Stark shift of nitrosoethylene at 2 kV/cm

Treat nitrosoethylene (SMILES C=CN=O), with the dihedral O–N–C–C near 180°, as a rigid rotor with principal axes a, b and c, ignoring nuclear spin and any torsion or inversion (whose tunnelling can average away a component of a real dipole). Its calculated dipole (B3LYP/def2-SVPD) is 3.32 D along the a axis and 0.8 D along the b axis. With no angular momentum about the field, a state is a function of the field's direction n = (x, y, z) in the frame (a, b, c). In GHz, with its rounded rotational constants, a coupling of 0.5034 per D·kV/cm and L = −i n×∇ on the unit sphere,

H = 53.4 L_x² + 5.06 L_y² + 4.62 L_z² − 3.34x − 0.81y.

Bound its lowest eigenvalue E, and how well 2 kV/cm orients the dipole. All claims are about this model, not about experiment.

Bounds, including derived ones and any figure marked "at least", are rounded outwards (lower ones down, upper ones up), and the field term's minimum is rounded down. Gaps and percentages come from the printed bounds.

The field term alone gives E ≥ −3.43682. To use the kinetic energy, take Barta's bound E ≥ min Hψ/ψ with ψ = exp(k·n). The linear part of this local energy is (9.68k_x − 3.34)x + (58.02k_y − 0.81)y, when k_z = 0, and the rest is −53.4(n×k)_x² − 5.06(n×k)_y² − 4.62(n×k)_z². Cancelling the linear part, with k ≈ (0.345, 0.014, 0), proves E ≥ −0.613. The better choice k = (0.31, 0.014, 0) has

Hψ/ψ ≈ −0.3392x + 0.0023y − 0.0009x² + 0.0401xy − 0.444y² − 0.4967z².

Add 0.497(x² + y² + z² − 1), which is zero, and complete the squares:

0.4961(x + 0.04042y − 0.3419)² + 0.05221(y + 0.1531)² + 0.0002676z² − 0.5562.

Done in exact fractions, this gives E ≥ −0.557.

From above, k = (0.335, 0.014, 0) has |⟨n⟩| = coth 2|k| − 1/(2|k|) = 0.2171018, with |k| = 0.3352924, and energy (0.2171018/0.3352924)(4.84·0.335² + 29.01·0.014² − 3.34·0.335 − 0.81·0.014). Hence E ≤ −0.37644.

For a convergent ladder, keep the spherical harmonics up to J, and within the rest replace the field term by its minimum, about −3.43682. That lowers H and leaves only shell J + 1 coupled; higher shells lie above 4.62(J + 2)(J + 3) − 3.43682. At J = 0 the coupled levels solve E = −3.34²/[3(6.243 − E)] − 0.81²/[3(54.583 − E)], the rest of shell 1 lies at 55.023, and the bound is the least of all these.

J | lower | Ritz (upper) | gap/|E| | time
0 | −0.56 | 0 | 148% | 5 ms
1 | −0.3778 | −0.3736 | 1.1% | 7 ms
2 | −0.3772918 | −0.3772851 | 0.0018% | 8 ms
3 | −0.37729137 | −0.37729136 | 2.7×10⁻⁶% | 7 ms

So the exponentials miss E by 48% from below and 0.23% from above, and the ladder passes them at J = 1 and J = 2. Second-order perturbation theory, −(3.34²/9.68 + 0.81²/58.02)/3 = −0.3879, is too low by at least 0.010. Harmonic libration about the field, with quanta 5.635 and 7.296, gives half their sum less 3.43682, or 3.0287, too high by at least 3.4. Taken alone, the dipole along a gives [−0.37364, −0.37363] and the dipole along b gives [−0.0037693, −0.0037692]; their sum is too low by at least 0.00010.

E is concave in the field, and its slope against the relative field is −√(3.34² + 0.81²)⟨cos⟩, for the angle between dipole and field. At 1.98 and 2.02 kV/cm it is at least −0.369979 and −0.384671, against at most −0.377291 midway. So (−0.369979 + 0.377291)/0.01 ≤ √(3.34² + 0.81²)⟨cos⟩ ≤ (−0.377291 + 0.384671)/0.01, and for nitrosoethylene ⟨cos⟩ lies in [0.2127, 0.2148]. The last Ritz state has ⟨n⟩ = (0.218, 0.009, 0), uncertified, for a dipole along (0.972, 0.236, 0). The next eigenvalue of this H, 9.68 above E without a field, lies in [9.897605, 9.897607] by the last row's matrices, which is 10.2748 to 10.2749 above it.

Gaps and ratios use the printed bounds unless stated. Intermediate decimals and uncertified values are each rounded from full precision, but the libration estimate uses the printed ones. The comparisons with E use the table's best bounds, which are tighter than the worked exponentials'.